The one-electron bond of charges 0.3 and 0.27, over all distances

In atomic units and in the continuum, h = −∇²/2 − 0.3/r₁ − 0.27/r₂ has the ground-state energy ε when its centres are fixed R apart. Bound E, the least value of ε + 0.081/R.

Final and intermediate bounds are rounded outwards (lower ones down, upper ones up), with their coefficients and those of P rounded in the safe direction. The gap comes from the printed bounds.

1. Local energies at a few distances. Put ξ = (r₁ + r₂)/R, η = (r₂ − r₁)/R, x = (1 − η)/2 and ψ = (ξ + c)^σ·e^(βη − pξ)P(x), with σ = 0.57R/(2p) − 1. Then hψ/ψ + 2p²/R² = (GP/P − f)/(2r₁r₂), where y = 1/(ξ + c),
f = σ[2pc + σ + 1 − 2(p(c² − 1) + cσ)y + (σ − 1)(c² − 1)y²] and GP = x(1 − x)(4(p² − β²)P + 4βP′ − P″) + (1 − 2x)((2β − 0.03R)P − P′).
By Barta's inequality, P > 0 and GP ≥ P·max f prove that h is at least −2p²/R². P comes from the power series, and a polynomial is nonnegative on [0, 1] if its coefficients' running sums are.
R = 1.6, p = 0.43: σ = 0.912/0.86 − 1 ≈ 0.060465, and c = 0.96 gives f ≤ 0.1141 − 0.0029y + 0.0045y² ≤ 0.1141 for 0 < y ≤ 1/1.96. With β = 0.05, P = 1 − 0.063x + 0.122x² has GP − 0.1141P = 0.0009 + 0.0029123x + 0.016811x² + 0.073488x³ − 0.0890112x⁴ ≥ 0. So R²ε ≥ −0.3698.
R = 2, p = 0.528: σ = 1.14/1.056 − 1 ≈ 0.079545, and c = 0.95 gives f ≤ 0.1657 − 0.0038y + 0.0072y² ≤ 0.1657 for 0 < y ≤ 1/1.95. With β = 0.1, P = 1 − 0.03x + 0.18x² + 0.01x³ has GP − 0.1657P = 0.0043 + 0.003907x + 0.04238392x² + 0.16312156x³ − 0.19757312x⁴ − 0.01075136x⁵ ≥ 0. So R²ε ≥ −0.557568.
R = 2.5, p = 0.644: σ = 1.425/1.288 − 1 ≈ 0.10637, and c = 0.94 gives f ≤ 0.2465 − 0.0053y + 0.0111y² ≤ 0.2468 for 0 < y ≤ 1/1.94. With β = 0.1, P = 1 − 0.122x + 0.272x² + 0.009x³ has GP − 0.2468P = 0.0002 + 0.0030036x − 0.001684768x² + 0.469967736x³ − 0.438832272x⁴ − 0.014570496x⁵ ≥ 0. So R²ε ≥ −0.829472.
R = 3.2, p = 0.791: σ = 1.824/1.582 − 1 ≈ 0.15297, and c = 0.93 gives f ≤ 0.4015 − 0.0108y + 0.0176y² ≤ 0.4015 for 0 < y ≤ 1/1.93. With β = 0.1, P = 1 − 0.298x + 0.407x² − 0.041x³ + 0.049x⁴ has GP − 0.4015P = 0.0005 + 0.000179x + 0.000085748x² + 0.01296192x³ − 0.001749852x⁴ + 0.13305316x⁵ − 0.120673476x⁶ ≥ 0. So R²ε ≥ −1.251362.
R = 4.2, p = 0.994: σ = 2.394/1.988 − 1 ≈ 0.20423, and c = 0.92 gives f ≤ 0.6195 − 0.0143y + 0.0250y² ≤ 0.6195 for 0 < y ≤ 1/1.92. With β = 0.2, P = 1 − 0.346x + 0.598x² − 0.033x³ + 0.114x⁴ has GP − 0.6195P = 0.0005 + 0.002887x − 0.002626824x² + 0.007481436x³ + 0.309854136x⁴ + 0.130173168x⁵ − 0.432304416x⁶ ≥ 0. So R²ε ≥ −1.976072.
R = 5.5, p = 1.24: σ = 3.135/2.48 − 1 ≈ 0.26411, and c = 0.9 gives f ≤ 0.924 − 0.001y + 0.037y² ≤ 0.934 for 0 < y ≤ 1/1.9. With β = 0.4, P = 1 − 0.3x + 0.81x² + 0.1x³ + 0.26x⁴ + 0.09x⁵ has GP − 0.934P = 0.001 + 0.0101x + 0.00729x² − 0.014056x³ + 0.016876x⁴ + 2.280554x⁵ − 1.771068x⁶ − 0.495936x⁷ ≥ 0. So R²ε ≥ −3.0752.

2. Between them. R²ε is concave, since in units of R the operator R²h is linear in R. So it lies above its chords, and for U = ε + 0.081/R:
R ≤ 1.3: the united atom gives R²ε ≥ −0.16245R², and U ≥ −0.1002.
1.3 to 1.6: R²ε ≥ 0.1383 − 0.3176R, so U ≥ 0.1383/R² − 0.2366/R ≥ −0.1002, with the minimum at R = 1.3.
1.6 to 2: R²ε ≥ 0.3814 − 0.4695R, so U ≥ 0.3814/R² − 0.3885/R ≥ −0.0990, with the minimum at R ≈ 1.96.
2 to 2.5: R²ε ≥ 0.5302 − 0.5439R, so U ≥ 0.5302/R² − 0.4629/R ≥ −0.1011, with the minimum at R ≈ 2.29.
2.5 to 3.2: R²ε ≥ 0.6772 − 0.6027R, so U ≥ 0.6772/R² − 0.5217/R ≥ −0.1005, with the minimum at R ≈ 2.60.
3.2 to 4.2: R²ε ≥ 1.0679 − 0.7248R, so U ≥ 1.0679/R² − 0.6438/R ≥ −0.0971, with the minimum at R ≈ 3.32.
4.2 to 5.5: R²ε ≥ 1.5750 − 0.8455R, so U ≥ 1.5750/R² − 0.7645/R ≥ −0.0928, with the minimum at R = 4.2.
R ≥ 5.5: ε rises with R (Lieb and Simon), so U ≥ −3.0752/5.5² ≥ −0.1017.
The least of these gives E ≥ −0.1017.

3. A trial state at R = 2.4. Take e^(−0.59ξ)Y with Y = 1 + 0.04η + 0.07η². The volume element is (ξ² − η²)dξ dη. So for charges Z₁ and Z₂ and a decay rate w in ξ, ⟨h⟩ = 2⟨w²(ξ² − 1) + (1 − η²)Y′²/Y² − R(Z₁ + Z₂)ξ − R(Z₁ − Z₂)η⟩/(R²⟨ξ² − η²⟩), with separate averages over ξ and η. The weight e^(−1.18ξ) on ξ > 1 gives ⟨ξ⟩ = 109/59 and ⟨ξ²⟩ = 14381/3481. Also
Y² = 1 + 0.08η + 0.1416η² + 0.0056η³ + 0.0049η⁴ and (1 − η²)Y′² = 0.0016 + 0.0112η + 0.018η² − 0.0112η³ − 0.0196η⁴.
The weight Y² has mean 1.04818 on |η| < 1, and gives ⟨η⟩ = 4168/157227, ⟨η²⟩ ≈ 0.34570 and ⟨(1 − η²)Y′²/Y²⟩ = 184/52409. So
⟨h⟩ ≈ 2(0.59²·3.1313 + 0.0035108 − 1.368·1.8475 − 0.072·0.026509)/(2.4²(4.1313 − 0.34570)), and ⟨h⟩ ≤ −0.1316. Hence E ≤ −0.1316 + 0.081/2.4 ≤ −0.0978.

Result: −0.1017 ≤ E ≤ −0.0978. The gap is 7.4% of the trial state's bond energy, 0.0528. Numerical separation gives −0.0980 (uncertified), 0.0037 above the lower bound and 0.0002 below the upper. Against the separated limit −0.045, the bond is worth between 0.0528 and 0.0567. The weakest stretch starts at R = 5.5.